Consistent marginals for the spin-(2, 1) Heisenberg chain

Each cell n ∈ ℤ has spins aₙ and bₙ of lengths 2 and 1 (ħ = 1), and

H = Σₙ [aₙ·bₙ + bₙ·aₙ₊₁].

Bound the ground-state energy per cell, e, by requiring a cluster's density matrix to look translation invariant.

Gaps and percentages come from the printed, rounded numbers.

On the consecutive sites a₁, b₁, a₂, b₂ (written a₁…b₂), sharing each term equally among its copies gives

K = (1/2) (a₁·b₁ + a₂·b₂) + b₁·a₂,

whose translates add up to H. The lowest sectors of K begin at −4.282 for total spin 1 (7 multiplets), −5.191 for 2 (9) and −4.386 for 3 (8). So e ≥ −5.191 (bounds are verified and rounded outwards). Averaged over translations, the true state has the same reduced density matrix (marginal) on a₁b₁ and a₂b₂, and minimizing ⟨K⟩ under that condition raises the bound to −5. To see what matters, each row below requires one more operator to have the same mean on all its copies in the cluster. Each was picked for its gain and simplicity, from up to 13 tried at that step.

operator | copies' means in the previous optimal density matrix | e ≥ | part of the full gain so far
aₙ·bₙ | −2.11, −2.87 | −5 | 100%

The multipliers of these conditions add terms that cancel between translates. Rounded, they give the certificate

K′ = a₁·b₁ + b₁·a₂.

The cluster also holds b₂, which this operator leaves free but the sectors count. The lowest sectors of K′ begin at −5 for total spin 2, −5 for 3 and −5 for 4. So e ≥ −5.

Matrix-product states of bond dimension χ give e ≤ −4.814 (χ = 2), −4.887 (χ = 4) and −4.893 (χ = 8 to 32). The best product state found has −4.000, so the correlation energy is about 0.893. The table's three lower bounds impose no condition, equal means for the terms of H, and equal marginals. The gap from the third to −4.893 is given relative to the correlation energy.

best cluster tried of each length | states | no condition | terms of H | marginals | gap | time
a₁b₁a₂ | 75 | −5 | −5 | −5 | 12% | 0.04 s
a₁…b₂ | 225 | −5.191 | −5 | −5 | 12% | 0.1 s
a₁…a₃ | 1125 | −4.950 | −4.945 | −4.945 | 5.8% | 0.3 s
a₁…b₃ | 3375 | −5.077 | −4.944 | −4.916 | 2.6% | 0.8 s
b₁…b₄ | 10125 | −5.178 | −4.943 | −4.907 | 1.6% | 8 s

Hence −4.907 ≤ e ≤ −4.893. The lower bound comes from the marginals on b₁…b₄, by a separate certificate that is not printed. On b₁…b₄, operators outside H close 72% of the gap left at −4.943.

uncertified mean | optimum on 4 spins | on 7 | trial state
aₙ·bₙ | −2.500 | −2.453 | −2.447
bₙ·aₙ₊₁ | −2.500 | −2.453 | −2.447

The optimum has entropy 2.32 bits on a₁…b₂ but 2.61 on a₁b₁, a drop that no translation-invariant state can have.